Weighted clusters for the spin-1/2 Heisenberg model on a modulated body-centred cubic lattice, J = (1, 0.3)

Spins 1/2 sit on an infinite body-centred cubic lattice with a periodic pattern of couplings. Its 3D cell has one site (A), and A(0,0,1) is A shifted by (0,0,1) cells. Each cell's four bonds form two symmetry classes:
class 1, J₁ = 1: A–A(0,0,1) (making chains)
class 2, J₂ = 0.3: A–A(1,0,0), A–A(0,1,0), A–A(1,1,1) (making a connected net)
H = Σ J Sᵢ·Sⱼ counts each bond once, with ħ = 1. Bound the ground-state energy per site, e.

Bounds are rounded outwards (lower ones down, upper ones up), and a tiny safety margin can shift even round values. Unless stated otherwise, gaps and percentages come from the printed numbers.

Let c₁, c₂ be the means of ⟨S·S⟩ over each class. Then e = c₁ + 0.9 c₂. Adding angular momenta shows 2c₁ + c₂ ≥ −5/4 on a three-arm star (A, A(1,0,0), A(0,0,1), A(0,0,−1)) and 2c₁ + 2c₂ ≥ −3/2 on a four-arm star (A, A(1,0,0), A(−1,0,0), A(0,0,1), A(0,0,−1)). Multiplying by 0.1 and 0.4 and summing gives e ≥ −0.7250.

Any state bounds e from above. These repeat a unit along the given cell vectors, perhaps with commuting or disjoint gates on top, so that interval arithmetic can evaluate them on the infinite lattice.
optimized unit | repeated by | e ≤
two unentangled spins | (1,1,0) (1,0,1) (0,1,1) | −0.475 + 10⁻⁶
two spins with 8 commuting gates exp(−iθSᶻSᶻ), one a bond, in local axes | (1,1,0) (1,0,1) (0,1,1) | −0.5721
one 16-site cluster | (2,2,0) (2,0,2) (0,2,2) | −0.5477
one 16-site cluster joined by four 4-site gates | (2,2,0) (2,0,2) (0,2,2) | −0.5687

For Anderson's cluster bound, spread one cell's total couplings, 1 for c₁ and 0.9 for c₂, over the matching terms in a cluster, to make an operator W. Averaged over its symmetry copies, ⟨W⟩ = e in the ground state, so e ≥ λ for its lowest eigenvalue λ. The weights can be tuned, and other terms added with weights that cancel over equivalent places, since neither changes that average. These are six of 48 clusters tried with tuned weights, each the best trade-off of bound and simplicity in its size range, except V, picked as a weaker contrast:
I, a square with one of its 22 neighbours: A, A(1,0,0), A(1,0,1), A(0,0,1), A(0,0,−1)
II, a square with three of its 22 neighbours: A, A(1,0,0), A(1,0,1), A(0,0,1), A(0,0,−1), A(0,−1,0), A(1,1,1)
III, A with its eight neighbours and two further sites: A, A(0,0,1), A(0,0,−1), A(0,0,2), A(0,0,−2), A(1,0,0), A(−1,0,0), A(0,1,0), A(0,−1,0), A(1,1,1), A(−1,−1,−1)
IV, A with its eight neighbours and four further sites: A, A(0,0,1), A(0,0,−1), A(0,0,2), A(0,0,−2), A(0,0,3), A(0,0,−3), A(1,0,0), A(−1,0,0), A(0,1,0), A(0,−1,0), A(1,1,1), A(−1,−1,−1)
V, A with six of its eight neighbours and six further sites: A, A(1,0,0), A(−1,0,0), A(0,1,0), A(0,−1,0), A(1,1,1), A(−1,−1,−1), A(1,1,0), A(−1,−1,0), A(1,0,1), A(−1,0,−1), A(0,1,1), A(0,−1,−1)
VI, A with its eight neighbours and six further sites: A, A(0,0,1), A(0,0,−1), A(0,0,2), A(0,0,−2), A(0,0,3), A(0,0,−3), A(0,0,4), A(0,0,−4), A(1,0,0), A(−1,0,0), A(0,1,0), A(0,−1,0), A(1,1,1), A(−1,−1,−1)

The table has certified lower bounds on e, with the number of free weights in brackets. The gap is from a row's best bound to the best trial state's energy, relative to that energy's magnitude, 0.5721.
cluster | sites | bonds by class | equal weights | tuned weights | added pair terms | added four-site terms | gap | seconds
I | 5 | 3+2 | −0.8511 | −0.8251 (3) | −0.8251 (4) | none free | 44% | <0.1
II | 7 | 3+6 | −0.7205 | −0.6791 (5) | −0.6760 (9) | −0.6759 (25) | 18% | 0.2
III | 11 | 4+6 | −0.7267 | −0.6384 (1) | −0.6332 (3) | none free | 11% | 0.4
IV | 13 | 6+6 | −0.6995 | −0.6336 (2) | −0.6254 (7) | −0.6253 (25) | 9.3% | 2
V | 13 | 6+18 | −0.8194 | −0.8182 (1) | −0.8162 (3) | −0.8161 (13) | 43% | 1
VI | 15 | 8+6 | −0.7260 | −0.6333 (3) | −0.6251 (13) | not run | 9.3% | 12
On VI, tuned weights close 60% of the gap from −0.7260 and added pair terms 5.3%. The 11 sites of III beat the 13 of V by 0.1829.

Number the sites of IV from 1 to 13. Each row's terms share its weight evenly.
for | terms | equal weight | mean in a ground state of that W | tuned weight
c₁ | 1–2, 1–3 | 1/3 | −0.272 | 0.8
c₁ | 2–4, 3–5 | 1/3 | −0.400 | 0.16
c₁ | 4–6, 5–7 | 1/3 | −0.580 | 0.04
c₂ | 1–8, 1–9, 1–10, 1–11, 1–12, 1–13 | 0.9 | −0.313 | 0.9
Equal weights let c₁ be −0.580 on 4–6 but −0.272 on the equivalent 1–2. Tuning gives these two terms the weights 0.020 and 0.40, and both means become −0.402 in a mixture of the tuned W's lowest states. For total Sᶻ = 3/2, 5/2, 7/2, 9/2, 11/2, W's lowest levels are −0.6336, −0.6336, −0.6336, −0.5824, −0.5182, and no other sector goes below the least of them. With these rounded weights, interval Cholesky factorization proves W ≥ −0.6336, so e ≥ −0.6336.

That optimum still tells apart operators that the lattice makes equivalent. Added terms equalize the sets (a), (b) and (c) in turn, each the best of up to four tried, using four of the five further free weights.
set | added terms | mean just before its turn | weight
(a) | S·S on 2–9, 2–11, 2–12, 3–8, 3–10, 3–13 | 0.224 | −0.227
(a) | S·S on 8–11, 8–12, 9–10, 9–13, 10–12, 11–13 | 0.250 | 0.227
(b) | S·S on 1–4, 1–5 | 0.220 | −0.12
(b) | S·S on 2–3 | 0.230 | −0.009
(b) | S·S on 2–6, 3–7 | 0.225 | 0.129
(c) | S·S on 1–6, 1–7 | −0.189 | 0.093
(c) | S·S on 2–5, 3–4 | −0.221 | −0.093
The four earlier weights are now 0.789, 0.154, 0.057, 0.9. With this rounding, W ≥ −0.6257, so e ≥ −0.6257, a gain of 0.0079. With unrounded weights, the three steps bring 61%, 21% and 17% of the gain (99% in all, owing to rounding). The table's −0.6254 comes from a separate certificate, with all seven free weights tuned to seven decimals.

The best lower bound is the table's entry for VI with added pair terms, whose certificate isn't printed. So −0.6251 ≤ e ≤ −0.5721, which is 0.0971 to 0.1501 below the unentangled state's −0.475. Quantum Monte Carlo on 1000 sites at temperature 1/40 gives an uncertified −0.5838 ± 0.0002, 78% of the way from the lower bound to the upper.
uncertified mean | optimum of cluster VI | best trial state | difference × coefficient in e
c₁ | −0.3921 | −0.3641 | 0.0280
c₂ | −0.2587 | −0.2312 | 0.0248
The last column adds up to 0.0528, which differs from cluster VI's gap of 0.0530 owing to rounding.

Retuning cluster IV, without added terms, at other values of J₂ gives these bounds, beside its uncertified means:
J₂ | e ≥ | c₁ | c₂
−0.3 | −0.6086 | −0.42 | 0.21
−0.1 | −0.4939 | −0.45 | 0.16
0.1 | −0.4966 | −0.44 | −0.19
0.5 | −0.7972 | −0.37 | −0.29
0.7 | −0.9734 | −0.34 | −0.30
1.1 | −1.3443 | −0.30 | −0.32
Used as a trial state at another J₂, the original ground state has energy e + (3c₂)(J₂ − 0.3), which can't be below that row's bound. Since e ≤ −0.5721, J₂ = 1.1 gives c₂ ≥ (−1.3443 + 0.5721)/2.4 ≥ −0.322 and J₂ = 0.1 gives c₂ ≤ (−0.4966 + 0.5721)/(−0.6) ≤ −0.125.